Spectral gap of a quantum graph with 14 vertices and 18 wires

The wires are AC, BD, BE, DG, DJ, EL, FH, FM, IN of length 1; AB, AH, CF, CK, DE, GI, GJ, HI, HJ of length 2. The Hamiltonian is −d²/dx², with ψ continuous and outgoing slopes that add up to zero at each vertex, so λ₁ = 0. Bound the gap λ₂. How far does it rise when two vertices are merged?

Bounds are rounded outwards (lower ones down, upper ones up). Percentages and ratios come from the printed bounds.

Cutting CK, EL, FM or IN disconnects the graph, so rearrangement compares it only with an interval of the same length 27 (Nicaise): λ₂ ≥ π²/729 ≥ 0.0135.

From above, take ψ linear on each wire, with A = 4, B = −3, C = 7, D = −4, E = −5, F = 5, G = −4, H = 2, I = −2, J = −3, K = 10, L = −5, M = 6, N = −2.

wire | ℓ | ∫ψ′² | ∫ψ | ∫ψ²
AB | 2 | 49/2 | 1 | 26/3
AC | 1 | 9 | 11/2 | 31
AH | 2 | 2 | 6 | 56/3
BD | 1 | 1 | −7/2 | 37/3
BE | 1 | 4 | −4 | 49/3
CF | 2 | 2 | 12 | 218/3
CK | 2 | 9/2 | 17 | 146
DE | 2 | 1/2 | −9 | 122/3
DG | 1 | 0 | −4 | 16
DJ | 1 | 1 | −7/2 | 37/3
EL | 1 | 0 | −5 | 25
FH | 1 | 9 | 7/2 | 13
FM | 1 | 1 | 11/2 | 91/3
GI | 2 | 2 | −6 | 56/3
GJ | 2 | 1/2 | −7 | 74/3
HI | 2 | 8 | 0 | 8/3
HJ | 2 | 25/2 | −1 | 14/3
IN | 1 | 0 | −2 | 4
all | 27 | 163/2 | 11/2 | 1493/3

With its mean removed, λ₂ ≤ (163/2)/(1493/3 − (11/2)²/27) = 54/329 ≤ 0.1642.

On all such functions, ∫ψ′² − 0.15∫ψ² has the diagonal (1.75, 2.3, 1.75, 3.25, 2.3, 2.3, 1.75, 2.15, 1.75, 1.75, 0.4, 0.95, 0.95, 0.95) and the off-diagonals −1.025 for ℓ = 1 and −0.55 for ℓ = 2. Of its pivots 1.75, 2.13, 1.10, 2.73, 1.37, 2.01, 1.25, 1.07, 1.16, −0.992, 0.256, 0.461, 0.202, 0.269, one is negative, so these functions' gap exceeds 0.15. The rest of a general ψ vanishes at the vertices, adds its energy without a cross term, and costs at least π²/4. By Cauchy–Schwarz, 1/λ₂ ≤ 1/0.15 + 4/π², so λ₂ ≥ 0.1414. Dividing the wires into equal elements, the same two arguments give:

length | nodes | lower | upper | width/upper | time
1 | 23 | 0.1557 | 0.1583 | 1.6% | 6 ms
1/2 | 50 | 0.15607 | 0.15670 | 0.40% | 5 ms
1/4 | 104 | 0.15615 | 0.15632 | 0.11% | 10 ms
1/8 | 212 | 0.156180 | 0.156219 | 0.025% | 40 ms

On a wire of length ℓ, a solution of energy k² is fixed by its end values, which allows an exact count. The number of levels below k² is Σ⌊kℓ/π⌋ plus the number of negative Gaussian pivots of the vertex matrix with diagonal Σ cot kℓ and off-diagonals −1/sin kℓ.

Here every kℓ is below π, so only the pivots count.

k | pivots, A to N | count
0.3952 | 4.38, 5.33, 2.71, 6.86, 3.37, 5.02, 3.07, 2.49, 2.72, −3.72, 0.521, 0.952, 0.158, 0.00092 | 1
0.39521 | 4.38, 5.33, 2.71, 6.86, 3.37, 5.02, 3.07, 2.49, 2.72, −3.72, 0.521, 0.952, 0.158, −0.00093 | 2

The count alone gives 0.1561830 ≤ λ₂ ≤ 0.1561910, and its lower bound is 12 times the first one.

Merging is one constraint, so the new gap lies between λ₂ and λ₃. The same count gives λ₃ ≤ 0.2511, and is repeated for seven of the 91 pairs, starting where the trial ψ differs most.

merged | trial ψ at its vertices | new λ₂ ≥ | new λ₂ ≤ | change of midpoint
E with K | −5, 10 | 0.24276 | 0.24277 | +55%
L with M | −5, 6 | 0.18944 | 0.18945 | +21%
F with G | 5, −4 | 0.24788 | 0.24789 | +59%
F with N | 5, −2 | 0.17958 | 0.17959 | +15%
H with N | 2, −2 | 0.16677 | 0.16678 | +6.8%
C with F | 7, 5 | 0.16031 | 0.16032 | +2.6%
D with E | −4, −5 | 0.15659 | 0.15661 | +0.26%

Among these, the largest rise is 59%, for F with G.